Choosing operators to bound an observable: the π and unpaired electrons of the radical C=C[NH] with its H4–C1–C2–N dihedral at 80°

The radical C₂H₄N (SMILES C=C[NH], with its heavy atoms numbered from the left), turned about its C1–C2 bond so that the dihedral H4–C1–C2–N is 80° (from 0°). Bond lengths in Å: C2–N 1.30. We keep 3 electrons in 3 atom-centred combinations of ROHF/cc-pVDZ orbitals of the doublet, and freeze the other 20. They are 1 = p(C1), 2 = p(C2), 3 = p(N).

Let a_p and b_p remove an up and a down electron from orbital p, and E_pq = a_p†a_q + b_p†b_q. Then H = Σ h_pq E_pq + ½ Σ (pq|rs) (E_pq E_rs − δ_qr E_ps) is defined by these rounded integrals, with h_pq = h_qp and (pq|rs) = (qp|rs) = (rs|pq). Any others are set to zero. That can drop small repulsion integrals, apart from their mean field, which we add to h. With that and the rounding, this H is only a model of the active space. Energies are in millihartree.
h11 = −897, h22 = −996, h33 = −1048, h12 = −23, h13 = 3, h23 = −158
(11|11) = 530, (11|22) = 313, (11|33) = 225, (22|22) = 617, (22|33) = 355, (33|33) = 702
(13|13) = 2, (23|23) = 7
(11|13) = 2, (11|23) = −7, (22|12) = −2, (22|23) = −13, (33|12) = −2, (33|13) = 2, (33|23) = −15

E₀ is the lowest energy of this finite-basis H for 3 electrons with total spin 1/2. ⟨H⟩ is linear in the moments γ_pq = ⟨E_pq⟩ and Γ(pq|rs) = ⟨E_pq E_rs⟩ − δ_qr γ_ps, the spin-free one- and two-electron reduced density matrices (RDMs). As H is real, we can take the state to be real, with γ_pq = γ_qp and Γ(pq|rs) = Γ(rs|pq) = Γ(qp|sr). Minimizing ⟨H⟩ over all values of the moments that meet a chosen set of necessary conditions is a semidefinite program, and gives a lower bound (the variational 2-RDM method, or bootstrap).

Our operators are the excitations E_pq, the triplet excitations M_pq = √6 b_p†a_q, the singlet pairs S_pq = b_q a_p + b_p a_q, the triplet pairs T_pq = √6 a_q a_p, the hole pairs S† and T†, and c_p = √2 a_p and c†. The square roots only clear fractions. Averaging a state over all directions of its spin leaves γ and Γ unchanged, so we always do so, for trial states too. Then γ and Γ determine the averages of our operators' products. Normal ordering gives
⟨M_pq†M_rs⟩ = 3δ_pr γ_qs − Γ(qp|rs) − 2Γ(qs|rp)
⟨S_pq†S_rs⟩ = Γ(pr|qs) + Γ(ps|qr)
For holes, add 2δ_pq w_rs + 2δ_rs w_pq − δ_ps w_rq − δ_rq w_ps to each Γ(pq|rs), where w = δ − γ.

The N-representability conditions that we impose are:
- Sum rules, two for the number of electrons and one for the total spin: Σ γ_pp = 3, Σ_r Γ(pq|rr) = 2γ_pq and Σ Γ(pq|qp) = 0.
- Box bounds: 0 ≤ γ_pp ≤ 2, 0 ≤ Γ(pp|qq) ≤ 4, and any other γ is within ±1 and Γ within ±2.
- ⟨A†A⟩ ≥ 0 for each single operator A above.
- The square O†O has ⟨O†O⟩ ≥ 0 for every real combination O of the operators in a chosen basis, so that their moment matrix ⟨A†B⟩ is positive semidefinite. It has a block for each type of operator, and the constant 1 counts as type E. Complete blocks give the P (S, T), Q (S†, T†) and G (E, M) conditions.

This H is small enough to diagonalize, so we do that first. To make a trial state, we take the main kets of the exact lowest state, and optimize and round their amplitudes. This trial state, which we don't normalize, gives an upper bound. In its kets, pq creates the singlet pair a_p†b_q† + a_q†b_p†, pp creates a_p†b_p†, and a lone p creates a_p†.
ψ = 100|23 1⟩ + 81|33 1⟩ + 55|22 1⟩ − 7|22 3⟩ + 7|33 2⟩ − 6|11 3⟩ − 3|11 2⟩
Its energy is U ≈ −2286.526, and its correlation energy, counted from the determinant of its most occupied natural orbitals, is 29. The orbitals hold 1.00, 0.88 and 1.12 electrons. By the gap we mean U minus the lower bound, and by a gain or loss a rise or fall of the lower bound. We also solve with complete blocks beforehand, and use that bound and E₀ to judge our progress and decide when to stop.

We want to bound X = γ12 in the lowest state with this number and spin. It is the bond order between orbitals 1 and 2, and is 0.068 in ψ. That lowest state has ⟨H⟩ ≤ U, so we add that to the conditions, and find the least and the greatest X that they allow. We start from 9 operators, and add 2 by a greedy search for the energy's bound. That gives this basis:
Complete blocks: S, T
Block S†: S23†, S33†

We first find the interval that complete blocks allow, so that we can stop if ours gets nearly as narrow. At each step we look for single operators or groups of up to three that would rule out the solution at either end, and shortlist them by cheap estimates that use ψ. We try each candidate by solving for both ends again, and keep the one that narrows the interval most per operator. Those that we show or work through are picked afterwards: the winner, the best for each end and for the energy, and a sample that favours the better ones. We give each with the lowest eigenvalue that its block would have at each end's solution, and with what it would gain for the energy's own lower bound. The ends are rounded outwards, and their rises and falls follow from the rounded ends. Choices are made before rounding, and ties or very near ties are broken arbitrarily. Gains, losses and computed bounds follow from the rounded gaps, so a very small gain or loss shows as zero. Moments, matrix entries, weights and other diagnostics are each rounded from unrounded values, so they can disagree in the last digits, or show as zero when small. Numbers are computed in floating point unless they are called proved. Proved bounds are also rounded outwards, and the proof rounds U up. By the minimizer we mean the optimal moments, taken near their analytic centre if they aren't unique.

Step 1. Now −0.264 ≤ X ≤ 0.569, and the gap is 25.82. We try 12 candidates, and show 8.
The solution with the greatest X has Γ(12|33) = 0.73 (0.08 in ψ; coefficient −4 in ⟨H⟩, counting every term with this moment) and Γ(13|23) = 0.34 (0.00 in ψ; coefficient 0 in ⟨H⟩). For A = M23, B = M13 and C = M31,
⟨A†A⟩ = 3γ33 − 2Γ(22|33) − Γ(23|32) = 1.02
⟨A†B⟩ = −2Γ(12|33) − Γ(13|32) = −1.51, ⟨B†B⟩ = 3γ33 − 2Γ(11|33) − Γ(13|31) = 1.51
⟨A†C⟩ = −3Γ(13|23) = −1.01, ⟨B†C⟩ = −3Γ(13|13) = −0.43, ⟨C†C⟩ = 3γ11 − 2Γ(11|33) − Γ(13|31) = 1.63
So O = A + 0.8B + 0.6C has ⟨O†O⟩ = −1.5, against 2.7 in ψ.
add | eigenvalue at the least X | at the greatest | rise of the least X | fall of the greatest | gain for the energy
M13, M23, M31 | −0.16 | −0.73 | 0.007 | 0.068 | 3.07
S11†, S12† | −0.63 | −1.2 | 0.118 | 0.228 | 11.99
S11†, S13†, S22† | −0.80 | −0.92 | 0.287 | 0.354 | 24.21
S11†, S22† | −0.29 | −0.74 | 0.287 | 0.096 | 12.79
S12† | −0.46 | −0.64 | 0.098 | 0.137 | 10.29
S13† | −0.046 | −0.030 | 0.014 | 0.003 | 2.24
S13†, S22† | −0.59 | −0.59 | 0.287 | 0.276 | 23.63
S22† | −0.29 | −0.41 | 0.286 | 0.056 | 12.67
We keep S22†, which puts a singlet pair into p(C2).

Step 2. Now 0.022 ≤ X ≤ 0.513, and the gap is 13.15. We try 11 candidates, and show 6.
The solution with the greatest X has Γ(12|32) = 0.23 (0.03 in ψ; coefficient 0 in ⟨H⟩) and Γ(12|33) = 0.62 (0.08 in ψ; coefficient −4 in ⟨H⟩). For A = S22†, B = S13† and C = S23†,
⟨A†A⟩ = 4 − 4γ22 + 2Γ(22|22) = 0.75
⟨A†B⟩ = 2Γ(12|32) = 0.45, ⟨B†B⟩ = 2 − γ11 − γ33 + Γ(11|33) + Γ(13|31) = 0.35
⟨A†C⟩ = −2γ23 + 2Γ(22|23) = −0.98, ⟨B†C⟩ = −γ12 + Γ(12|33) + Γ(13|32) = 0.22, ⟨C†C⟩ = 2 − γ22 − γ33 + Γ(22|33) + Γ(23|32) = 1.28
So O = A − 0.9B + 0.7C has ⟨O†O⟩ = −0.80, against 0.31 in ψ.
add | at the least | at the greatest | rise | fall | energy
M11, M23, M33 | −0.073 | 0.092 | 0.012 | 0.000 | 0.00
S11†, S12† | −0.026 | −1.2 | 0.001 | 0.251 | 10.37
S11†, S12†, S13† | −0.14 | −1.3 | 0.010 | 0.370 | 12.30
S12†, S13† | −0.13 | −0.69 | 0.010 | 0.370 | 12.30
S13† | −0.0026 | −0.36 | 0.001 | 0.220 | 10.96
T12†, T23† | −0.0012 | −0.71 | 0.000 | 0.202 | 9.52
We keep S13†, which puts a singlet pair into p(C1) and p(N).

Step 3. Now 0.023 ≤ X ≤ 0.293, and the gap is 2.186. We try 9 candidates, and show 8.
The solution with the greatest X has Γ(13|23) = 0.30 (0.00 in ψ; coefficient 0 in ⟨H⟩) and Γ(12|23) = 0.51 (0.07 in ψ; coefficient 0 in ⟨H⟩). For A = M32, B = M13 and C = M22,
⟨A†A⟩ = 3γ22 − 2Γ(22|33) − Γ(23|32) = 0.68
⟨A†B⟩ = −3Γ(13|23) = −0.90, ⟨B†B⟩ = 3γ33 − 2Γ(11|33) − Γ(13|31) = 1.62
⟨A†C⟩ = −3Γ(22|23) = −1.12, ⟨B†C⟩ = −2Γ(12|23) − Γ(13|22) = −1.28, ⟨C†C⟩ = 3γ22 − 3Γ(22|22) = 2.02
So O = A + 0.8B + 0.7C has ⟨O†O⟩ = −1.7, against 1.0 in ψ.
add | at the least | at the greatest | rise | fall | energy
E21, E31 | −0.13 | −0.069 | 0.008 | 0.025 | 0.531
M11, M22, M23 | −0.073 | 0.043 | 0.013 | 0.000 | 0.000
M11, M23, M33 | −0.073 | 0.062 | 0.013 | 0.000 | 0.000
M13, M22, M32 | −0.00022 | −0.82 | 0.000 | 0.097 | 0.555
S11† | −0.025 | −0.36 | 0.000 | 0.078 | 0.572
S11†, S12† | −0.13 | −1.0 | 0.009 | 0.150 | 1.339
S12† | −0.13 | −0.68 | 0.009 | 0.150 | 1.334
T12†, T23† | −0.00025 | −0.37 | 0.000 | 0.102 | 0.582
We keep S12†, which puts a singlet pair into p(C1) and p(C2).

Step 4. Now 0.0321 ≤ X ≤ 0.1422, and the gap is 0.852. We try 5 candidates.
The solution with the least X has Γ(12|21) = −0.25 (−0.44 in ψ; coefficient 0 in ⟨H⟩). For A = M32, B = M22 and C = M11,
⟨A†A⟩ = 3γ22 − 2Γ(22|33) − Γ(23|32) = 0.610
⟨A†B⟩ = −3Γ(22|23) = −1.114, ⟨B†B⟩ = 3γ22 − 3Γ(22|22) = 2.036
⟨A†C⟩ = −Γ(11|23) − 2Γ(12|31) = −0.05, ⟨B†C⟩ = −Γ(11|22) − 2Γ(12|21) = −0.38, ⟨C†C⟩ = 3γ11 − 3Γ(11|11) = 3.00
So O = A + 0.6B + 0.1C has ⟨O†O⟩ = −0.019, against 0.037 in ψ.
add | at the least | at the greatest | rise | fall | energy
E13, E21, E31 | −0.00017 | 0.0054 | 0.0001 | 0.0000 | 0.000
M11, M22, M32 | −0.017 | −0.0067 | 0.0090 | 0.0026 | 0.220
M11, M32, M33 | −0.015 | 0.0016 | 0.0063 | 0.0000 | 0.091
S11† | −0.024 | −0.0079 | 0.0003 | 0.0001 | 0.005
T12†, T13†, T23† | −0.000012 | 0.0008 | 0.0000 | 0.0000 | 0.000
We keep M11, M22 and M32.

Step 5. Now 0.0411 ≤ X ≤ 0.1396, and the gap is 0.632. We try 12 candidates, and show 6.
The solution with the greatest X has Γ(12|21) = −0.25 (−0.44 in ψ; coefficient 0 in ⟨H⟩) and Γ(22|33) = 0.689 (0.679 in ψ). For A = M32, B = M22, C = M11 and D = M13,
⟨A†A⟩ = 3γ22 − 2Γ(22|33) − Γ(23|32) = 0.6191
⟨A†B⟩ = −3Γ(22|23) = −1.1057, ⟨B†B⟩ = 3γ22 − 3Γ(22|22) = 2.038
⟨A†C⟩ = −Γ(11|23) − 2Γ(12|31) = −0.032, ⟨B†C⟩ = −Γ(11|22) − 2Γ(12|21) = −0.377, ⟨C†C⟩ = 3γ11 − 3Γ(11|11) = 2.96
⟨A†D⟩ = −3Γ(13|23) = −0.008, ⟨B†D⟩ = −2Γ(12|23) − Γ(13|22) = −0.209, ⟨C†D⟩ = 3γ13 − 3Γ(11|13) = −0.12, ⟨D†D⟩ = 3γ33 − 2Γ(11|33) − Γ(13|31) = 1.87
So O = A + 0.56B + 0.1C + 0.07D has ⟨O†O⟩ = −0.0092, against 0.033 in ψ.
add | at the least | at the greatest | rise | fall | energy
E21, E22, E31 | −0.00013 | 0.0010 | 0.0000 | 0.0000 | 0.001
M13 | −0.00045 | −0.0074 | 0.0006 | 0.0089 | 0.105
M23 | −0.0051 | −0.012 | 0.0049 | 0.0158 | 0.233
M31 | −0.00024 | −0.0016 | 0.0003 | 0.0011 | 0.019
M33 | 0 | −0.0018 | 0.0000 | 0.0012 | 0.008
T13†, T23† | −0.000072 | 0.0003 | 0.0000 | 0.0000 | 0.005
We keep M23, which moves an electron from p(N) to p(C2) and flips its spin.

Step 6. Now 0.0460 ≤ X ≤ 0.1238, and the gap is 0.399. We try 9 candidates, and show 6.
The solution with the greatest X has γ12 = 0.12 (0.07 in ψ; coefficient −46 in ⟨H⟩). For A = S11†, B = S12† and C = S13†,
⟨A†A⟩ = 4 − 4γ11 + 2Γ(11|11) = 0.024
⟨A†B⟩ = −2γ12 + 2Γ(11|12) = −0.147, ⟨B†B⟩ = 2 − γ11 − γ22 + Γ(11|22) + Γ(12|21) = 0.690
⟨A†C⟩ = −2γ13 + 2Γ(11|13) = 0.071, ⟨B†C⟩ = −γ23 + Γ(11|23) + Γ(12|31) = −0.453, ⟨C†C⟩ = 2 − γ11 − γ33 + Γ(11|33) + Γ(13|31) = 0.31
So O = A + 0.6B + 0.5C has ⟨O†O⟩ = −0.027, against 0.020 in ψ.
add | at the least | at the greatest | rise | fall | energy
M12, M13 | −0.0012 | −0.0091 | 0.0013 | 0.0101 | 0.091
M12, M13, M33 | −0.0030 | −0.014 | 0.0038 | 0.0164 | 0.160
M13 | −0.000054 | −0.0017 | 0.0001 | 0.0026 | 0.016
M21 | −0.0023 | −0.0066 | 0.0018 | 0.0064 | 0.069
M33 | −0.0017 | −0.0070 | 0.0024 | 0.0110 | 0.105
S11† | −0.013 | −0.020 | 0.0021 | 0.0111 | 0.107
We keep M33, which flips the spin in p(N).

Step 7. Now 0.0484 ≤ X ≤ 0.1128, and the gap is 0.294. We try 6 candidates, and show 5.
The solution with the greatest X has γ12 = 0.11 (0.07 in ψ; coefficient −46 in ⟨H⟩). For A = S11†, B = S12† and C = S13†,
⟨A†A⟩ = 4 − 4γ11 + 2Γ(11|11) = 0.021
⟨A†B⟩ = −2γ12 + 2Γ(11|12) = −0.138, ⟨B†B⟩ = 2 − γ11 − γ22 + Γ(11|22) + Γ(12|21) = 0.65
⟨A†C⟩ = −2γ13 + 2Γ(11|13) = 0.071, ⟨B†C⟩ = −γ23 + Γ(11|23) + Γ(12|31) = −0.45, ⟨C†C⟩ = 2 − γ11 − γ33 + Γ(11|33) + Γ(13|31) = 0.35
So O = A + 0.4B + 0.3C has ⟨O†O⟩ = −0.019, against 0.0076 in ψ.
add | at the least | at the greatest | rise | fall | energy
M12 | −0.00022 | −0.00055 | 0.0001 | 0.0001 | 0.001
M13 | −0.00090 | −0.0037 | 0.0006 | 0.0023 | 0.026
M21 | −0.00031 | −0.00039 | 0.0003 | 0.0004 | 0.006
M31 | −0.000074 | −0.000023 | 0.0001 | 0.0000 | 0.002
S11† | −0.013 | −0.016 | 0.0029 | 0.0138 | 0.119
We keep S11†, which puts a singlet pair into p(C1).

Step 8. Now 0.0513 ≤ X ≤ 0.0990, and the gap is 0.175. We try 4 candidates.
The solution with the greatest X has Γ(12|33) = 0.115 (0.082 in ψ; coefficient −4 in ⟨H⟩) and Γ(22|33) = 0.685 (0.679 in ψ). For A = M23, B = M33, C = M13 and D = M11,
⟨A†A⟩ = 3γ33 − 2Γ(22|33) − Γ(23|32) = 1.3203
⟨A†B⟩ = −3Γ(23|33) = −1.6306, ⟨B†B⟩ = 3γ33 − 3Γ(33|33) = 2.0371
⟨A†C⟩ = −2Γ(12|33) − Γ(13|32) = −0.1691, ⟨B†C⟩ = −3Γ(13|33) = 0.004, ⟨C†C⟩ = 3γ33 − 2Γ(11|33) − Γ(13|31) = 1.73
⟨A†D⟩ = −Γ(11|23) − 2Γ(12|31) = 0.006, ⟨B†D⟩ = −Γ(11|33) − 2Γ(13|31) = 0.096, ⟨C†D⟩ = 3γ13 − 3Γ(11|13) = −0.13, ⟨D†D⟩ = 3γ11 − 3Γ(11|11) = 2.97
So O = A + 0.8B + 0.1C − 0.02D has ⟨O†O⟩ = −0.0024, against 0.0048 in ψ.
add | at the least | at the greatest | rise | fall | energy
M12 | −0.00042 | −0.00053 | 0.0003 | 0.0004 | 0.004
M13 | −0.00067 | −0.0017 | 0.0010 | 0.0038 | 0.029
M21 | −0.00027 | −0.000033 | 0.0004 | 0.0001 | 0.003
M31 | −0.000016 | −0.00065 | 0.0001 | 0.0018 | 0.007
We keep M13, which moves an electron from p(N) to p(C1) and flips its spin.

Step 9. Now 0.0523 ≤ X ≤ 0.0952, and the gap is 0.146. We try 5 candidates.
add | at the least | at the greatest | rise | fall | energy
M12 | −0.00013 | −0.00041 | 0.0004 | 0.0013 | 0.010
M12, M21, M31 | −0.00061 | −0.0017 | 0.0022 | 0.0061 | 0.048
M21 | −0.000078 | −0.000015 | 0.0000 | 0.0000 | 0.000
M21, M31 | −0.00047 | −0.0013 | 0.0017 | 0.0047 | 0.038
M31 | −0.00031 | −0.0011 | 0.0007 | 0.0029 | 0.021
We keep M31, which moves an electron from p(C1) to p(N) and flips its spin.

Step 10. Now 0.0530 ≤ X ≤ 0.0923, and the gap is 0.125. We try 3 candidates.
add | at the least | at the greatest | rise | fall | energy
M12 | −0.00021 | −0.00061 | 0.0006 | 0.0019 | 0.014
M12, M21 | −0.00065 | −0.0014 | 0.0015 | 0.0032 | 0.027
M21 | −0.00043 | −0.00067 | 0.0010 | 0.0018 | 0.017
We keep M21, which moves an electron from p(C1) to p(C2) and flips its spin.

We have added 12 operators. We stop here, because little is left to gain in this way. A greedy search for the energy's bound, in which we allow larger groups, would have added the same ones.
basis | least X | greatest X | energy's gap
chosen for X | 0.054 | 0.091 | 0.108
complete | 0.054 | 0.089 | 0.096

For a proof, we bound H + fX from below with our basis, where 1/|f| is about the multiplier of the energy condition at each end. The certificates, rounded to rational numbers and verified in exact arithmetic, prove that in every state with this number and spin:
⟨H⟩ + 12X ≥ −2285.877, so ⟨H⟩ ≤ −2286.526 gives X ≥ 0.054.
⟨H⟩ − 12X ≥ −2287.612, so ⟨H⟩ ≤ −2286.526 gives X ≤ 0.091.
So we have proved 0.054 ≤ X ≤ 0.091 in the lowest state of this H with this number and spin. The exact state from our earlier diagonalization has X ≈ 0.071.